Freezing one spin at a time: a lower bound for a 16-site piece of the square lattice in the attractive Hubbard model

The sites, with one orbital each, lie on a square grid:

 1   2       3   4
 5   6   7   8   9
10  11  12
13  14
15  16

The 21 nearest-neighbour bonds are 1–2, 3–4, 5–6–7–8–9, 10–11–12, 13–14, 15–16, 1–5, 2–6, 3–8, 4–9, 5–10, 6–11, 7–12, 10–13, 11–14, 13–15 and 14–16. The Hamiltonian is H = −Σ tᵢⱼhᵢⱼ + U Σ nᵢ↑nᵢ↓, where hᵢⱼ = Σσ (c†ᵢσ cⱼσ + h.c.) hops along a bond. The hopping tᵢⱼ is 0.5 on 14–16, and 1 on the other bonds, with U = −4.

We bound E₀, the lowest energy of this finite lattice model with 14 electrons, from below using only 16×16 matrices.

Bounds are rounded outwards (lower ones down, upper ones up), unless marked “about”. Gaps and percentages come from the printed numbers.

The one-electron levels are ±2.914, ±2.185, ±1.912, ±1.441, ±0.987, ±0.511, ±0.138 and 0 (twice), so 14 free electrons close a shell below a gap of 0.138. Minimizing the one-body part and the interaction separately gives about −48.18. From above, the best determinant found gives −36.222 and a matrix-product state of bond dimension 200 gives E₀ ≤ −37.801, a correlation energy of 1.579.

Every multiplet has a state with seven electrons of each spin. Write H = H↑ + H↓, where H↑ has the up spins' one-body terms and half of the interaction. The down electrons don't move in H↑ (a Falicov–Kimball model), so its minimum is found by freezing them on seven sites, lowering those by 2, and filling the lowest seven levels. H↓ has the same minimum. There are 11,440 patterns, in 8,437 symmetry classes, and all were bounded in interval arithmetic in 0.5 s. These are the lowest eight and the highest two. A bond is cut if just one of its ends holds a frozen electron.

frozen on | equivalent patterns | bonds cut | moving electrons there | energy ≥
{2, 4, 5, 7, 11, 13, 16} | 1 | 19 | 5.61 | −19.6812
{2, 4, 5, 8, 11, 13, 16} | 1 | 19 | 5.63 | −19.6405
{2, 3, 5, 7, 9, 11, 13} | 1 | 19 | 5.70 | −19.6371
{2, 3, 5, 7, 9, 11, 15} | 1 | 18 | 5.63 | −19.6371
{2, 3, 5, 7, 11, 13, 16} | 2 | 19 | 5.63 | −19.6164
{1, 4, 6, 8, 10, 12, 15} | 1 | 18 | 5.65 | −19.5953
{1, 4, 6, 8, 10, 14, 15} | 1 | 19 | 5.65 | −19.5930
{4, 6, 8, 10, 12, 14, 15} | 1 | 19 | 5.65 | −19.5513
{1, 2, 3, 4, 6, 15, 16} | 2 | 8 | 5.14 | −18.0427
{1, 2, 3, 4, 11, 12, 14} | 2 | 9 | 5.18 | −18.0392

With {2, 4, 5, 7, 11, 13, 16} frozen, the filled levels are −4.074, −3.243, −3.015, −2.748, −2.432, −2.157 and −2.012, and the next is −0.613. No pattern cuts more than its 19 bonds. Before rounding, the filled levels add up to the table's first energy, so E₀ ≥ 2×(−19.6812) = −39.3624. That closes 85% of the distance from −48.18 to the upper bound and leaves 99% of the correlation energy.

Nothing yet makes the frozen and the moving electrons share one density, as the two spins do at Sᶻ = 0 in any multiplet. Adding Σ wᵢ(nᵢ↑ − nᵢ↓) to H↑ and subtracting it from H↓ leaves H unchanged, and keeps the halves mirror images. A moving electron now pays wᵢ and a frozen one −wᵢ. The table gives mean densities per spin and site for the pattern above, each rounded on its own, and tuned values of w, with w₁ = 0.

equivalent sites | frozen | moving | trial state | w
1 | 0 | 0.15 | 0.36 | 0
2 | 1 | 0.85 | 0.53 | −0.17
3, 9 | 0 | 0.13 | 0.30 | 0.08
4 | 1 | 0.71 | 0.54 | −0.04
5 | 1 | 0.82 | 0.52 | −0.16
6 | 0 | 0.19 | 0.37 | −0.19
7 | 1 | 0.76 | 0.48 | −0.14
8 | 0 | 0.16 | 0.51 | −0.12
10 | 0 | 0.18 | 0.44 | −0.14
11 | 1 | 0.78 | 0.51 | −0.04
12 | 0 | 0.13 | 0.35 | 0.21
13 | 1 | 0.81 | 0.46 | −0.19
14 | 0 | 0.14 | 0.40 | 0.19
15 | 0 | 0.17 | 0.50 | −0.2
16 | 1 | 0.88 | 0.44 | −0.03

lowest patterns now | bonds cut | filled levels' sum ≥ | Σw over the pattern | energy ≥
{2, 3, 5, 7, 9, 11, 15} | 18 | −20.1345 | −0.55 | −19.5845
{2, 3, 5, 7, 11, 13, 16} | 19 | −20.2344 | −0.65 | −19.5844
{2, 4, 5, 8, 12, 14, 15} | 17 | −19.8741 | −0.29 | −19.5841
{2, 3, 5, 7, 9, 11, 13} | 19 | −20.1241 | −0.54 | −19.5841
{1, 4, 6, 8, 10, 12, 15} | 18 | −20.0639 | −0.48 | −19.5839
{1, 3, 6, 10, 12, 14, 15} | 18 | −19.6335 | −0.05 | −19.5835

So E₀ ≥ 2×(−19.5845) = −39.1690, and the gap shrinks by 12%, to 87% of the correlation energy. For other U and electron numbers N the same steps give:

U | N | a lowest pattern at w = 0 | bonds cut | E₀ ≥ | with tuned w | E₀ ≤ (determinant)
0.5 | 14 | {1, 3, 6, 9, 12, 14, 15} | 17 | −19.016 | −18.768 | −18.576
2 | 14 | {1, 3, 6, 9, 12, 14, 15} | 17 | −16.312 | −15.884 | −14.311
4 | 14 | {1, 3, 6, 9, 12, 14, 15} | 17 | −13.787 | −13.370 | −10.375
8 | 14 | {1, 4, 10, 12, 14, 15, 16} | 12 | −11.330 | −10.794 | −6.915
16 | 14 | {2, 3, 4, 5, 9, 15, 16} | 9 | −9.830 | −9.239 | −5.553
−4 | 8 | {5, 8, 11, 13} | 13 | −24.955 | −24.465 | −22.268
−4 | 10 | {4, 5, 7, 11, 13} | 15 | −29.975 | −29.555 | −26.997
−4 | 12 | {2, 4, 5, 7, 11, 13} | 17 | −34.771 | −34.416 | −31.657
−4 | 16 | {1, 4, 6, 8, 10, 12, 14, 15} | 21 | −43.866 | −43.866 | −40.691
−4 | 18 | {1, 3, 6, 8, 9, 10, 12, 14, 15} | 19 | −47.363 | −47.169 | −44.222
−4 | 20 | {1, 3, 6, 8, 9, 10, 12, 14, 15, 16} | 17 | −50.771 | −50.416 | −47.657